A parabolic quantum dot with Rashba coupling and an exchange field

An electron in the continuum plane has H = ½π² + ½r² + (σ_xπ_y − σ_yπ_x) − 0.1σ_z, with π = p, Pauli matrices σ and ħ = m = e = 1. Enclose E, the second level with J = L_z + σ_z/2 = −5/2.

Bounds, including intermediate ones, are rounded outwards (lower ones down, upper ones up). Relative gaps and percentages come from the printed numbers.

With n₊ and n₋ circular quanta, L_z = n₊ − n₋ and the energy is 1 + n₊ + n₋ − 0.1σ_z. The coupling raises n₊ while turning ↑ to ↓, with the squared element (n₊ + 1), and raises n₋ while turning ↓ to ↑, with (n₋ + 1). The sector is a chain with energies aᵢ and bonds bᵢ from i to i + 1:
i | n₊, n₋, spin | aᵢ | bᵢ²
0 | 0, 2, ↓ | 3.1 | 3
1 | 0, 3, ↑ | 3.9 | 1
2 | 1, 3, ↓ | 5.1 | 4
3 | 1, 4, ↑ | 5.9 | 2
4 | 2, 4, ↓ | 7.1 | 5
5 | 2, 5, ↑ | 7.9 | 3
6 | 3, 5, ↓ | 9.1 | 6
7 | 3, 6, ↑ | 9.9 | 4
8 | 4, 6, ↓ | 11.1 | 7
9 | 4, 7, ↑ | 11.9 | 5
10 | 5, 7, ↓ | 13.1 | 8
11 | 5, 8, ↑ | 13.9 | 6

Cutting the chain gives upper bounds. For lower bounds, Cauchy–Schwarz trades each bond b of the tail for shifts −w and −b²/w of its two sites. If the tail then stays above ε, there are at most as many levels below ε as negative pivots dᵢ = aᵢ − ε − bᵢ²/dᵢ₊₁.

Keep 5 sites, with w alternating between 1.3 and 0.65 from b₄ on. Site 5 becomes 7.9 − 0.65 − 5/1.3 ≥ 3.403, and site 6 becomes 9.1 − 1.3 − 3/0.65 ≥ 3.184. Every two sites these rise by 1.2 and 0.46. At ε = 3.122:
  d₄ = 3.978 − 1.3 ≈ 2.678
  d₃ = 2.778 − 2/2.678 ≈ 2.031174
  d₂ = 1.978 − 4/2.031174 ≈ 0.008696
  d₁ = 0.778 − 1/0.008696 ≈ −114.2
  d₀ = −0.022 + 3/114.2 ≈ 0.0043
With one negative pivot, E ≥ 3.122. The plain cut at ε = 3.217 has
  d₄ = 3.883
  d₃ = 2.683 − 2/3.883 ≈ 2.1679343
  d₂ = 1.883 − 4/2.1679343 ≈ 0.037926
  d₁ = 0.683 − 1/0.037926 ≈ −25.684
  d₀ = −0.117 + 3/25.684 ≈ −0.00020
With two negative pivots, E ≤ 3.217.

Keep 10 sites, with w alternating between 0.55 and 0.79 from b₉ on. Site 10 becomes 13.1 − 0.79 − 5/0.55 ≥ 3.2190909, and site 11 becomes 13.9 − 0.55 − 8/0.79 ≥ 3.2234177. Every two sites these rise by 0.18 and 0.73. At ε = 3.1327539:
  d₉ = 8.7672461 − 0.55 ≈ 8.217246
  d₈ = 7.9672461 − 7/8.217246 ≈ 7.1153792
  d₇ = 6.7672461 − 4/7.1153792 ≈ 6.20508351
  d₆ = 5.9672461 − 6/6.20508351 ≈ 5.000296986
  d₅ = 4.7672461 − 3/5.000296986 ≈ 4.167281736
  d₄ = 3.9672461 − 5/4.167281736 ≈ 2.767423214
  d₃ = 2.7672461 − 2/2.767423214 ≈ 2.044552155
  d₂ = 1.9672461 − 4/2.044552155 ≈ 0.010827434
  d₁ = 0.7672461 − 1/0.010827434 ≈ −91.59074
  d₀ = −0.0327539 + 3/91.59074 ≈ 0.00000050
With one negative pivot, E ≥ 3.1327539. The plain cut at ε = 3.1327562 has
  d₉ = 8.7672438
  d₈ = 7.9672438 − 7/8.767 ≈ 7.1688
  d₇ = 6.7672438 − 4/7.1688 ≈ 6.20927
  d₆ = 5.9672438 − 6/6.20927 ≈ 5.000947
  d₅ = 4.7672438 − 3/5.000947 ≈ 4.1673574
  d₄ = 3.9672438 − 5/4.1673574 ≈ 2.7674427
  d₃ = 2.7672438 − 2/2.7674427 ≈ 2.04455494
  d₂ = 1.9672438 − 4/2.04455494 ≈ 0.0108278
  d₁ = 0.7672438 − 1/0.0108278 ≈ −91.5876
  d₀ = −0.0327562 + 3/91.5876 ≈ −0.00000067
With two negative pivots, E ≤ 3.1327562.

In exact arithmetic, with gaps relative to the oscillator energy 1:
sites | first w | lower | upper | relative gap | seconds
2 | 1.2 | 2.4 | 5.3 | 2.9 | 0.03
3 | 2.2 | 2.8 | 4.5 | 1.7 | 0.03
4 | 0.76 | 3.11 | 3.41 | 0.30 | 0.04
5 | 1.3 | 3.122 | 3.217 | 0.095 | 0.04
6 | 0.61 | 3.132 | 3.147 | 0.015 | 0.04
8 | 0.57 | 3.13274 | 3.13302 | 2.8e-4 | 0.05
10 | 0.55 | 3.1327539 | 3.1327562 | 2.3e-6 | 0.05
12 | 0.54 | 3.1327539866 | 3.1327539964 | 9.8e-9 | 0.05

The eigenstate's weights on sites 0 to 9 are about 0.12528, 4.5e-5, 0.38215, 0.36568, 0.09549, 0.02749, 0.00330, 5.1e-4, 4.1e-5 and 4.2e-6 (uncertified). They give ⟨σ_z⟩ ≈ −0.213. Second-order perturbation theory from site 1 gives 3.9 + 3/0.8 − 1/1.2 ≈ 6.817, which is above the best upper bound by 368% of 1.

The lowest level at six values of J:
J | without the coupling | lower | upper
3/2 | 1.9 | 0.81746 | 0.81747
1/2 | 0.9 | 0.19956 | 0.19957
−1/2 | 1.1 | 0.25882 | 0.25883
−3/2 | 2.1 | 0.86455 | 0.86456
−5/2 | 3.1 | 1.55789 | 1.55790
−7/2 | 4.1 | 2.29751 | 2.29752
Of these, J = 1/2 is the lowest.